Anisotropic intensity-dependent Rabi model: which of two sectors lies lower

A doublet (σz = ±1, σ₊ = σ₋† = |↑⟩⟨↓|) couples to an untruncated oscillator a. In units of a's quantum,
H = a†a + 0.25σz + 0.3(a√(a†a)σ₊ + √(a†a)a†σ₋) + 0.1(√(a†a)a†σ₊ + a√(a†a)σ₋).
E₁ is the lowest energy among the states that H connects to |0,↓⟩ (no quanta), and E₂ the same for |0,↑⟩. Enclose E₂ − E₁.

Bounds are rounded outwards (lower ones down, upper ones up), and pivots are rounded down. Gaps come from the printed numbers.

First sector. a√(a†a)σ₊ annihilates |0,↓⟩, and √(a†a)a†σ₊ and √(a†a)a†σ₋ alternately generate |0,↓⟩, |1,↑⟩, |2,↓⟩, |3,↑⟩, |4,↓⟩, …. In this chain d(n) = ⟨n|H|n⟩ and β(n) = ⟨n−1|H|n⟩², counting sites from 0.
|2j,↓⟩: d(2j) = 2j − 0.25, β(2j) = 0.09(2j)².
|2j+1,↑⟩: d(2j+1) = (2j+1) + 0.25 = 2j + 1.25, β(2j+1) = 0.01(2j+1)².
Thus d = −0.25, 1.25, 1.75, 3.25, 3.75, 5.25, 5.75, 7.25, … and β = 0, 0.01, 0.36, 0.09, 1.44, 0.25, 3.24, 0.49, ….

Second sector. a√(a†a)σ₋ annihilates |0,↑⟩, and √(a†a)a†σ₋ and √(a†a)a†σ₊ alternately generate |0,↑⟩, |1,↓⟩, |2,↑⟩, |3,↓⟩, |4,↑⟩, ….
|2j,↑⟩: d(2j) = 2j + 0.25, β(2j) = 0.01(2j)².
|2j+1,↓⟩: d(2j+1) = (2j+1) − 0.25 = 2j + 0.75, β(2j+1) = 0.09(2j+1)².
Thus d = 0.25, 0.75, 2.25, 2.75, 4.25, 4.75, 6.25, 6.75, … and β = 0, 0.09, 0.04, 0.81, 0.16, 2.25, 0.36, 4.41, ….

In the first sector, ψ = (50, −4, 1) has Σψ² = 2517 and Σdψ² = −625 + 20 + 1.75 = −603.25, and the links subtract 2(200√0.01 + 4√0.36) ≥ 44.8, so ⟨H⟩ ≤ (−603.25 − 44.8)/2517 ≤ −0.257. For any weight q > 0, a link can lower the energy by at most qψ(n)² + (β/q)ψ(n−1)², by a completed square. So H ≥ diag R, with R(n) = d(n) − q(n) − β(n+1)/q(n+1) and q(0) = 0. In the second sector, q(2j) = 0.8(2j) and q(2j+1) = 0.8(2j+1) give
R(2j) = 2j + 0.25 − 0.8(2j) − 0.1125(2j+1) = 0.175j + 0.1375,
R(2j+1) = 2j + 0.75 − 0.8(2j+1) − 0.0125(2j+2) = 0.375j − 0.075.
Beyond site 3, R(n) ≥ R(4) = 0.4875 ≥ x = 0.104, so there the pivots of H − x, eliminated inwards by p(n) = d(n) − x − β(n+1)/p(n+1), are at least q(n). From q(4) = 3.2, rounding down:
p(3): 2.646 − 0.16/3.2 → 2.596
p(2): 2.146 − 0.81/2.596 → 1.833
p(1): 0.646 − 0.04/1.833 → 0.624
p(0): 0.146 − 0.09/0.624 → 0.001
All are positive, so E₂ ≥ 0.104 > −0.257 ≥ E₁.

Conversely, for E₂, ψ = (20, −10, 1) has Σψ² = 501 and Σdψ² = 100 + 75 + 2.25 = 177.25, and the links subtract 2(200√0.09 + 10√0.04) ≥ 124, so ⟨H⟩ ≤ (177.25 − 124)/501 ≤ 0.107. For E₁, q(2j) = 0.8(2j) and q(2j+1) = 0.8(2j+1) give
R(2j) = 2j − 0.25 − 0.8(2j) − 0.0125(2j+1) = 0.375j − 0.2625,
R(2j+1) = 2j + 1.25 − 0.8(2j+1) − 0.1125(2j+2) = 0.175j + 0.225.
Beyond site 3, R(n) ≥ R(4) = 0.4875 ≥ x = −0.259, and from q(4) = 3.2:
p(3): 3.509 − 1.44/3.2 → 3.059
p(2): 2.009 − 0.09/3.059 → 1.979
p(1): 1.509 − 0.36/1.979 → 1.327
p(0): 0.009 − 0.01/1.327 → 0.001
Hence 0.361 ≤ E₂ − E₁ ≤ 0.107 + 0.259 = 0.366.

With more digits, and the two gaps' sum relative to the splitting of about 0.363:
last site kept | E₁ | E₂ | both gaps/splitting | decided | time
1 | [−0.2578, −0.2566] | [0.1048, 0.1095] | 0.016 | yes | 6 ms
2 | [−0.257549, −0.257528] | [0.10541, 0.10607] | 0.0019 | yes | 6 ms
3 | [−0.2575441, −0.2575420] | [0.105468, 0.105482] | 4.4e-5 | yes | 8 ms
So 0.363010 ≤ E₂ − E₁ ≤ 0.363027 from the last row, against 0.5 without the coupling. The last row's upper states have ⟨a†a⟩ ≈ 0.00670 and ⟨σz⟩ ≈ −0.989, against ⟨a†a⟩ ≈ 0.193 and ⟨σz⟩ ≈ 0.624 (uncertified).

With the couplings scaled by λ:
λ | E₂ − E₁
0.25 | [0.489, 0.490]
0.5 | [0.459, 0.460]
0.75 | [0.416, 0.417]
1 | [0.363, 0.364]
1.25 | [0.303, 0.304]
1.5 | [0.240, 0.241]
2 | [0.108, 0.109]